Pair creation of bosons on an open chain of five sites

The a are boson annihilation operators. Enclose the lowest eigenvalue E₀ of
  (a) H = 4a₁†a₁ + 4a₂†a₂ + 4a₃†a₃ + 4a₄†a₄ + 4a₅†a₅ + (a₁a₂ + a₂a₃ + a₃a₄ + a₄a₅ + h.c.)
  (b) H = 11a₁†a₁ + 11a₂†a₂ + 11a₃†a₃ + 11a₄†a₄ + 11a₅†a₅ + (3a₁a₂ + 3a₂a₃ + 3a₃a₄ + 3a₄a₅ + h.c.)
  (c) H = 5a₁†a₁ + 5a₂†a₂ + 5a₃†a₃ + 5a₄†a₄ + 5a₅†a₅ + (2a₁a₂ + 2a₂a₃ + 2a₃a₄ + 2a₄a₅ + h.c.)
  (d) H = 7a₁†a₁ + 7a₂†a₂ + 5a₃†a₃ + 7a₄†a₄ + 7a₅†a₅ + (2a₁a₂ + 2a₂a₃ + 2a₃a₄ + 2a₄a₅ + h.c.)

Bounds are rounded outwards (lower ones down, upper ones up). Percentages come from the rounded numbers as printed.

(a) Write |A|² for A†A, and share each pair term between the squares of its two sites:
  |6a₁ + a₂†|² = 1 + 36a₁†a₁ + a₂†a₂ + (6a₁a₂ + h.c.)
  |a₁† + 6a₂ + a₃†|² = 2 + a₁†a₁ + 36a₂†a₂ + a₃†a₃ + (6a₁a₂ + a₃†a₁ + 6a₂a₃ + h.c.)
  |a₂† + 6a₃ + a₄†|² = 2 + a₂†a₂ + 36a₃†a₃ + a₄†a₄ + (6a₂a₃ + a₄†a₂ + 6a₃a₄ + h.c.)
  |a₃† + 6a₄ + a₅†|² = 2 + a₃†a₃ + 36a₄†a₄ + a₅†a₅ + (6a₃a₄ + a₅†a₃ + 6a₄a₅ + h.c.)
  |a₄† + 6a₅|² = 1 + a₄†a₄ + 36a₅†a₅ + (6a₄a₅ + h.c.)
Subtracting these from H with weights 1/12, 1/12, 1/12, 1/12, 1/12 leaves R, where
  12R = −8 + 11a₁†a₁ + 10a₂†a₂ + 10a₃†a₃ + 10a₄†a₄ + 11a₅†a₅ − (a₃†a₁ + a₄†a₂ + a₅†a₃ + h.c.).
Its quadratic part is diagonally dominant, hence nonnegative, so E₀ ≥ −2/3 ≥ −0.6667.

For an upper bound, take (8 − a₁†a₂† − a₂†a₃† − a₃†a₄† − a₄†a₅†)|0⟩. With amplitudes v₀ and vᵢⱼ, pair couplings g and frequencies ω, the energy is 2v₀Σ gᵢⱼvᵢⱼ + Σ (ωᵢ + ωⱼ)vᵢⱼ² over the squared norm. So ⟨H⟩ = [16·(−4) + 8 + 8 + 8 + 8]/68 = −8/17 ≤ −0.4705.

Hence −0.6667 ≤ E₀ ≤ −0.4705, a gap of 42% of the trial energy's depth below the vacuum (at 0). Numerically (uncertified) E₀ ≈ −0.5215, so the lower bound has 74% of the slack.

(b) Take
  |20a₁ + 3a₂†|² = 9 + 400a₁†a₁ + 9a₂†a₂ + (60a₁a₂ + h.c.)
  |3a₁† + 20a₂ + 3a₃†|² = 18 + 9a₁†a₁ + 400a₂†a₂ + 9a₃†a₃ + (60a₁a₂ + 9a₃†a₁ + 60a₂a₃ + h.c.)
  |3a₂† + 20a₃ + 3a₄†|² = 18 + 9a₂†a₂ + 400a₃†a₃ + 9a₄†a₄ + (60a₂a₃ + 9a₄†a₂ + 60a₃a₄ + h.c.)
  |3a₃† + 20a₄ + 3a₅†|² = 18 + 9a₃†a₃ + 400a₄†a₄ + 9a₅†a₅ + (60a₃a₄ + 9a₅†a₃ + 60a₄a₅ + h.c.)
  |3a₄† + 20a₅|² = 9 + 9a₄†a₄ + 400a₅†a₅ + (60a₄a₅ + h.c.)
Subtracting these from H with weights 1/40, 1/40, 1/40, 1/40, 1/40 leaves R, where
  40R = −72 + 31a₁†a₁ + 22a₂†a₂ + 22a₃†a₃ + 22a₄†a₄ + 31a₅†a₅ − (9a₃†a₁ + 9a₄†a₂ + 9a₅†a₃ + h.c.).
Its quadratic part is diagonally dominant, hence nonnegative, so E₀ ≥ −9/5 = −1.8.

For an upper bound, take (8 − a₁†a₂† − a₂†a₃† − a₃†a₄† − a₄†a₅†)|0⟩. So ⟨H⟩ = [16·(−12) + 22 + 22 + 22 + 22]/68 = −26/17 ≤ −1.5294.

Hence −1.8 ≤ E₀ ≤ −1.5294, a gap of 18% of the trial energy's depth below the vacuum (at 0). Numerically E₀ ≈ −1.7216, so the upper bound has 71% of the slack.

(c) Take
  |4a₁ + a₂†|² = 1 + 16a₁†a₁ + a₂†a₂ + (4a₁a₂ + h.c.)
  |a₁† + 4a₂ + a₃†|² = 2 + a₁†a₁ + 16a₂†a₂ + a₃†a₃ + (4a₁a₂ + a₃†a₁ + 4a₂a₃ + h.c.)
  |a₂† + 4a₃ + a₄†|² = 2 + a₂†a₂ + 16a₃†a₃ + a₄†a₄ + (4a₂a₃ + a₄†a₂ + 4a₃a₄ + h.c.)
  |a₃† + 4a₄ + a₅†|² = 2 + a₃†a₃ + 16a₄†a₄ + a₅†a₅ + (4a₃a₄ + a₅†a₃ + 4a₄a₅ + h.c.)
  |a₄† + 4a₅|² = 1 + a₄†a₄ + 16a₅†a₅ + (4a₄a₅ + h.c.)
Subtracting these from H with weights 1/4, 1/4, 1/4, 1/4, 1/4 leaves R, where
  4R = −8 + 3a₁†a₁ + 2a₂†a₂ + 2a₃†a₃ + 2a₄†a₄ + 3a₅†a₅ − (a₃†a₁ + a₄†a₂ + a₅†a₃ + h.c.).
Its quadratic part is diagonally dominant, hence nonnegative, so E₀ ≥ −2.

For an upper bound, take (6 − a₁†a₂† − a₂†a₃† − a₃†a₄† − a₄†a₅†)|0⟩. So ⟨H⟩ = [12·(−8) + 10 + 10 + 10 + 10]/40 = −7/5 = −1.4.

Hence −2 ≤ E₀ ≤ −1.4, a gap of 43% of the trial energy's depth below the vacuum (at 0). Numerically E₀ ≈ −1.8119, so the upper bound has 69% of the slack.

(d) Take
  |6a₁ + a₂†|² = 1 + 36a₁†a₁ + a₂†a₂ + (6a₁a₂ + h.c.)
  |a₁† + 6a₂ + a₃†|² = 2 + a₁†a₁ + 36a₂†a₂ + a₃†a₃ + (6a₁a₂ + a₃†a₁ + 6a₂a₃ + h.c.)
  |a₂† + 4a₃ + a₄†|² = 2 + a₂†a₂ + 16a₃†a₃ + a₄†a₄ + (4a₂a₃ + a₄†a₂ + 4a₃a₄ + h.c.)
  |a₃† + 6a₄ + a₅†|² = 2 + a₃†a₃ + 36a₄†a₄ + a₅†a₅ + (6a₃a₄ + a₅†a₃ + 6a₄a₅ + h.c.)
  |a₄† + 6a₅|² = 1 + a₄†a₄ + 36a₅†a₅ + (6a₄a₅ + h.c.)
Subtracting these from H with weights 1/6, 1/6, 1/4, 1/6, 1/6 leaves R, where
  12R = −18 + 10a₁†a₁ + 7a₂†a₂ + 8a₃†a₃ + 7a₄†a₄ + 10a₅†a₅ − (2a₃†a₁ + 3a₄†a₂ + 2a₅†a₃ + h.c.).
Its quadratic part is diagonally dominant, hence nonnegative, so E₀ ≥ −3/2 = −1.5.

For an upper bound, take (7 − a₁†a₂† − a₂†a₃† − a₃†a₄† − a₄†a₅†)|0⟩. So ⟨H⟩ = [14·(−8) + 14 + 12 + 12 + 14]/53 = −60/53 ≤ −1.1320.

Hence −1.5 ≤ E₀ ≤ −1.1320, a gap of 33% of the trial energy's depth below the vacuum (at 0). Numerically E₀ ≈ −1.3302, so the upper bound has 54% of the slack.